Slowest relaxation of a stirred mixture of 4 species

N particles react by
2A ⇌ B + D, k = 3 forward, 1 back
A + B ⇌ 2C, k = 1 forward, 1 back
A + B ⇌ C + D, k = 3 forward, 1 back
A + D ⇌ B + C, k = 2 forward, 6 back
2B ⇌ C + D, k = 3 forward, 1 back
at rates k·nn′/N, or k·n(n − 1)/N for like reactants. Bound the master equation's least nonzero decay rate Δ, over all compositions, as N → ∞.

All bounds are rounded outwards (lower ones down, upper ones up). The percentage width comes from the printed bounds.

Write dp/dt = −Hp/N. Detailed balance holds at A:B:C:D = 1:1:1:3, so H is similar to a sum of positive terms hᵢⱼ, one for each pair of particles. Two particles: H = [[6,−1], [−6,1]] on AA,BD; H = [[4,0,−2,−1], [0,6,0,−1], [−1,0,2,0], [−3,−6,0,2]] on AB,BB,CC,CD; H = [[2,−6], [−2,6]] on AD,BC; and H = 0 on any other pair. So a pair term has norm 8.

Upper bounds. The fractions obey a′ = −6a² − 4ab − 2ad + 6bc + 2bd + c² + cd, b′ = 3a² − 4ab + 2ad − 6b² − 6bc − bd + c² + 3cd, c′ = 5ab + 2ad + 3b² − 6bc − 2c² − 2cd, d′ = 3a² + 3ab − 2ad + 3b² + 6bc − bd − 2cd. Near an equilibrium, linear observables are eigenfunctions up to an error of order 1/√N, so each nonzero eigenvalue x of the linearized dynamics is at least Δ. Among the species present, its matrix is minus the Jacobian. For absent species it is instead minus the rate matrix of one such particle in that background, which counts as lost when a reaction leaves two of them. For example, by composition A:B:C:D,
0:0:0:1 has [[2,0,0,0], [0,1,0,0], [0,0,2,0], [0,0,0,0]], x(x − 1)(x − 2)² = 0, so Δ ≤ 1.
1:1:1:3 has [[22,−8,−11,−1], [−8,25,−5,−4], [−11,−5,16,0], [−3,−12,0,5]]/6, x(12x³ − 136x² + 452x − 369) = 0, so Δ ≤ 1.210.

Lower bounds. H² sums products of pair terms that coincide (≥ 0), share one particle (T) or are disjoint (R ≥ 0). If T + tR ≥ κH for n particles and some fixed t, averaging over the n-subsets of N particles gives T + tR(n − 3)/(N − 3) ≥ κH(N − 2)/(n − 2). For large N the left side is at most H², so Δ ≥ κ/(n − 2).

Lower bounds on Δ as n grows. Knabe's version uses only the n-particle gap ε and the pair term's norm, and the other columns are κ/(n − 2):
n | largest matrix | gap ε of H ≥ | Knabe (ε − 8)/(n − 2) | t = 0 | t = 1 | t = 100 | seconds
3 | 19 | 0.1006 | none | fails (≈ −5.8) | fails (≈ −5.8) | fails (≈ −5.8) | 0.02
4 | 34 | 0.4968 | none | fails (≈ −3.5) | fails (≈ −2.7) | fails (≈ −1.1) | 0.02
5 | 55 | 1.067 | none | fails (≈ −2.3) | fails (≈ −1.6) | 0.285 | 0.03
7 | 119 | 2.581 | none | fails (≈ −1.3) | fails (≈ −0.68) | 0.720 | 0.05
10 | 285 | 5.683 | none | fails (≈ −0.71) | fails (≈ −0.078) | 0.930 | 0.3

So 0.930 ≤ Δ ≤ 1, a width of 7.0% of the upper bound. A worst state (uncertified) at n = 10, t = 100 has mean composition 2:11:3:84%, against 0:0:0:100% for the best equilibrium above.